Certified correlations of the spin-½ XX ladder with unequal legs

Each cell n ∈ ℤ has spins aₙ and bₙ of length ½ (ħ = 1), and

H = Σₙ [aˣₙaˣₙ₊₁ + aʸₙaʸₙ₊₁ + 0.5 (bˣₙbˣₙ₊₁ + bʸₙbʸₙ₊₁) + 0.75 (aˣₙbˣₙ + aʸₙbʸₙ)].

Bound the mean of O = bˣₙbˣₙ₊₁ + bʸₙbʸₙ₊₁, averaged over n, in every ground state, and then other correlations.

Bounds are rounded outwards (lower ones down, upper ones up). Widths come from the printed bounds.

The spectrum of O runs from −0.5 to 0.5. A matrix-product state of bond dimension χ = 48 has energy at most U = −0.654 per cell. A ground state of H is a trial state for H + tΣₙO, so if that operator's energy is at least L(t), then t⟨O⟩ ≥ L(t) − U.

For t = 2, that operator is the sum of the translates of

K = 0.5 (aˣ₁aˣ₂ + aʸ₁aʸ₂) + 0.5 (aˣ₂aˣ₃ + aʸ₂aʸ₃) + 1.25 (bˣ₁bˣ₂ + bʸ₁bʸ₂) + 1.25 (bˣ₂bˣ₃ + bʸ₂bʸ₃) − 0.1 (aˣ₁bˣ₁ + aʸ₁bʸ₁) + 0.95 (aˣ₂bˣ₂ + aʸ₂bʸ₂) − 0.1 (aˣ₃bˣ₃ + aʸ₃bʸ₃).

The sectors of K begin at −1.3672 for total Sᶻ = 0, −1.330 for ±1, −1.012 for ±2 and 0 for ±3. So ⟨O⟩ ≥ (−1.368 + 0.654)/2 ≥ −0.357.

For t = −0.5, take

K = 0.6 (aˣ₁aˣ₂ + aʸ₁aʸ₂) + 0.4 (aˣ₂aˣ₃ + aʸ₂aʸ₃) + 0.2 (aˣ₁bˣ₁ + aʸ₁bʸ₁) + 0.55 (aˣ₂bˣ₂ + aʸ₂bʸ₂).

The sectors of K begin at −0.559 for total Sᶻ = ±½, −0.458 for ±3/2 and 0 for ±5/2. So ⟨O⟩ ≤ (−0.559 + 0.654)/(−0.5) ≤ −0.190.

Averaged over translations, any state's density matrix on the consecutive sites a₁, b₁, a₂, b₂, a₃, b₃, a₄, b₄ (written a₁…b₄) has equal marginals on its first and last six spins. Minimizing the energy over all such matrices, at round values of t picked with hindsight from the optimization below, gives:

t | L(t) | ⟨O⟩
−1 | −0.540 | ≤ −0.114
−0.5 | −0.537 | ≤ −0.234
−0.2 | −0.6212 | ≤ −0.164
1 | −0.997 | ≥ −0.343
2 | −1.327 | ≥ −0.337
5 | −2.352 | ≥ −0.340

With t optimized for each side, and shown rounded, the interval closes as follows. Each row rests on separate certificates, which are not printed. At infinite t, H drops out, which leaves a bound on O alone, such as an end of its spectrum. Widths are fractions of the operator's spectral range.

best cluster tried of each length, by L(0) | L(0) | best t (lower, upper) | ⟨O⟩ | width | time
a₁…b₂ | −0.839 | ∞, −0.64 | −0.5 to −0.130 | 37% | 0.06 s
a₁…a₃ | −0.718 | 2.9, −0.62 | −0.493 to −0.218 | 28% | 0.09 s
a₁…b₃ | −0.701 | 4.1, −0.71 | −0.342 to −0.227 | 12% | 0.1 s
a₁…a₄ | −0.681 | 2.2, −0.65 | −0.337 to −0.240 | 9.7% | 0.2 s
a₁…b₄ | −0.681 | 2.2, −0.65 | −0.337 to −0.240 | 9.7% | 0.6 s

Without any U, a₁…b₄ allows −0.354 to 0.354; with U = −0.562 (χ = 1), −0.353 to −0.114; with U = −0.63 (χ = 2), −0.345 to −0.205; with U = −0.6502 (χ = 4), −0.338 to −0.234.

The same method bounds other means. The last two columns, from the density matrix that gives L(0) and from the trial state, are uncertified.

operator | spectral range | proved on a₁…b₄ | width | at L(0) | trial state
aˣₙaˣₙ₊₁ + aʸₙaʸₙ₊₁ | 1 | −0.337 to −0.243 | 9.4% | −0.303 | −0.283
bˣₙbˣₙ₊₁ + bʸₙbʸₙ₊₁ | 1 | −0.337 to −0.240 | 9.7% | −0.302 | −0.280
aˣₙbˣₙ + aʸₙbʸₙ | 1 | −0.386 to −0.199 | 19% | −0.303 | −0.308
aᶻₙbᶻₙ | 0.5 | −0.143 to 0.001 | 29% | −0.071 | −0.072
bᶻₙaᶻₙ₊₁ | 0.5 | −0.064 to 0.049 | 23% | −0.008 | −0.005
bˣₙaˣₙ₊₁ + bʸₙaʸₙ₊₁ | 1 | 0.167 to 0.307 | 14% | 0.245 | 0.236
aᶻₙaᶻₙ₊₁ | 0.5 | −0.124 to −0.023 | 20% | −0.072 | −0.064
bᶻₙbᶻₙ₊₁ | 0.5 | −0.132 to −0.014 | 24% | −0.070 | −0.056
bᶻₙaᶻₙ₊₂ | 0.5 | −0.069 to 0.046 | 23% | −0.013 | −0.006

The signs of ⟨aᶻₙbᶻₙ⟩, ⟨bᶻₙaᶻₙ₊₁⟩ and ⟨bᶻₙaᶻₙ₊₂⟩ stay open.